Heat-bath dynamics of the paths of a 4-state Markov chain

A doubly infinite sequence of the letters a, b, c, d is a stationary Markov chain, whose transition matrix is [[2,2,0,0], [1,1,2,0], [1,0,1,2], [1,1,1,1]]/4. At rate 1 each site is redrawn given all the others. Bound the generator's gap Δ in equilibrium.

All bounds are rounded outwards (lower ones down, upper ones up). The percentage width comes from the printed bounds, as does the percentage after “at least”, which is rounded down.

Minus the generator is H = Σhᵢ, with projectors hᵢ = 1 − (conditional average over site i). In each context, with a dot for that site, the odds of a:b:c:d are
2:1:0:0 in a·a a·b b·b
2:1:2:0 in b·a
0:1:1:0 in b·c
2:0:1:2 in c·a
1:0:0:1 in c·b
0:0:1:2 in c·c
0:0:1:1 in c·d
2:1:1:1 in d·a
2:1:0:1 in d·b
0:2:1:1 in d·c
0:0:2:1 in d·d
Elsewhere its value is forced.
The moves connect all fillings of 3 or more sites, so only constants are invariant.

On 2 free sites (in parentheses) between fixed ones, the slowest blocks of H are
b(ab,bb,bc,cc,cd)c: [[2,−2,0,0,0], [−4,7,−3,0,0], [0,−3,6,−3,0], [0,0,−3,7,−4], [0,0,0,−2,2]]/6, characteristic polynomial x(6x² − 9x + 1)(6x² − 15x + 7), eigenvalues 0, (9 − √57)/12, (15 − √57)/12, (9 + √57)/12, (15 + √57)/12
c(ab,cc,cd,db,dc,dd)c: [[6,0,0,−6,0,0], [0,16,−8,0,−8,0], [0,−4,10,0,0,−6], [−6,0,0,12,−3,−3], [0,−4,0,−6,13,−3], [0,0,−6,−6,−3,15]]/12, characteristic polynomial x(x − 2)(144x⁴ − 576x³ + 794x² − 436x + 75), eigenvalues 0, 0.313, 0.879, 1.12, 1.69, …
d(ab,bb,bc,cc,cd,db,dc,dd)c: [[6,−3,0,0,0,−3,0,0], [−6,15,−6,0,0,−3,0,0], [0,−6,12,−3,0,0,−3,0], [0,0,−6,17,−8,0,−3,0], [0,0,0,−4,8,0,0,−4], [−6,−3,0,0,0,15,−3,−3], [0,0,−6,−3,0,−6,18,−3], [0,0,0,0,−8,−6,−3,17]]/12, characteristic polynomial x(x − 1)(x − 2)²(1152x⁴ − 4608x³ + 6136x² − 3056x + 465), eigenvalues 0, 0.274, 0.617, 1, 1.38, …

The transfer matrix on a, b, c, d is [[2,2,0,0], [1,1,2,0], [1,0,1,2], [1,1,1,1]]/4. From (4x − 1)(x − 1)(16x² + 1) = 0 its top eigenvalue is 1, with left vector (17, 14, 12, 8) and right (1, 1, 1, 1). So P(aa) = 1/6, P(ab) = 1/6, P(ba) = 7/102, P(bb) = 7/102, P(bc) = 7/51, P(ca) = 1/17, P(cc) = 1/17, P(cd) = 2/17, P(da) = 2/51, P(db) = 2/51, P(dc) = 2/51, P(dd) = 2/51.

Upper bounds. A test function Σₓe^(ikx)uₓ gives Δ ≤ f/S, its Dirichlet form over its variance, per site. Below, [w] is 1 where the string w occurs and 0 elsewhere. For u = [a] − [c] at k = 0, f sums probability × rate × |change|² over one direction of each move that contributes: (c→a)a 1/17 × 2/5 × 4; (d→a)a 2/51 × 2/5 × 1; (d→a)b 2/51 × 1/2 × 1; (d→c)a 2/51 × 1/5 × 1; a(b→a)a 1/24 × 2/3 × 1; a(b→a)b 1/24 × 2/3 × 1; b(b→a)a 7/408 × 2/5 × 1; b(b→a)b 7/408 × 2/3 × 1; b(c→b)a 7/204 × 1/5 × 1; b(c→b)c 7/204 × 1/2 × 1; c(d→c)c 1/34 × 1/3 × 1; c(d→c)d 1/34 × 1/2 × 1; d(b→a)a 1/102 × 2/5 × 1; d(b→a)b 1/102 × 1/2 × 1; d(c→b)a 1/102 × 1/5 × 1; d(c→b)c 1/102 × 1/2 × 1; d(d→c)c 1/102 × 1/4 × 1; d(d→c)d 1/102 × 2/3 × 1. S is the Fourier sum of the covariances at all distances. The best few distinct bounds from each length of string, with k the best multiple of π/2 or π/3 for each u:
u | mean | covariance at distance 0, 1, … | k | S | f | Δ ≤
[a] | 1/3 | 2/9, 1/18, 1/72 | 0 | 10/27 | 433/3060 | 0.383
[a] − [c] | 5/51 | 1454/2601, 817/5202, 55/20808 | 0 | 0.883 | 29/102 | 0.322
[a] − [d] | 3/17 | 398/867, 235/1734, 515/6936 | 0 | 0.919 | 76/255 | 0.325
[b] − [d] | 2/17 | 362/867, 95/1734, −283/6936 | π/3 | 0.526 | 58/255 | 0.433
[bc] | 7/51 | 308/2601, −49/2601, −49/2601 | π/3 | 0.121 | 97/2040 | 0.393
[cd] | 2/17 | 30/289, −4/289, 1/1156 | 0 | 390/4913 | 149/3060 | 0.614
Optimizing u on 2, 3, 4, 5 sites (8, 22, 61, 169 parameters, 0.1 s) gives Δ ≤ 0.198, 0.1890, 0.1884, 0.1884 at k = 0.

Lower bounds. Let εₘ be the least nonzero level of m consecutive terms with the worst fixed boundary. Terms more than 1 apart commute, so their products are ≥ 0, and ‖h‖ ≤ 1. Squaring the block and adding its translates, as Knabe did, then gives Δ ≥ (mεₘ − 1)/(m − 1), which no length below makes positive. More flexibly, a semidefinite program makes Σᵢⱼhᵢhⱼ/(m − |i − j|) − γΣhᵢ/m + Y⊗1 − 1⊗Y ≥ 0 on the block, where Y acts on the excited states of m − 1 terms, within each class of strings that they connect. Over all translates Y cancels and only distant products are missing, so H² ≥ γH and Δ ≥ γ.
m | largest matrix | εₘ ≥ | that boundary | unknowns in Y | γ | seconds
2 | 12 | 0.1208 | b…c | 26 | fails (≈ −0.35) | 0.05
3 | 34 | 0.1059 | a…c | 293 | 0.0473 | 0.2
4 | 95 | 0.1132 | a…d | 2534 | 0.1799 | 4
5 | 264 | 0.1239 | a…d | – | not run | 0.1

What mattered at m = 3. Each version of that inequality is limited by a worst block state (uncertified), whose products at distance 0, 1, … add up to about the best γ, in units of its energy. With Y = 0 it has 8, 53, 39% of its energy on successive terms, whereas Y forces equal shares.
version | % of its energy in the leading contexts | products by distance | γ
Y = 0 | b·c: 63, c·c: 21, a·b: 12, b·b: 4, the rest: <1 | 1.000, −1.360, 0.073 | none
no products beyond distance 1 | b·c: 53, a·b: 10, c·c: 8, c·d: 7, the rest: 22 | 1.000, −1.055 | none
full | b·c: 66, c·c: 8, a·b: 8, b·b: 8, the rest: 10 | 1.0000, −0.9940, 0.0413 | 0.0473

So 0.1799 ≤ Δ ≤ 0.1884, a width of 4.5% of the upper bound. The level ε₅ ≤ 0.1240, with 3.4, 22.1, 43.9, 27.2, 3.4% of its energy on successive terms, lies at least 31% below Δ: the ends put it inside the bulk gap.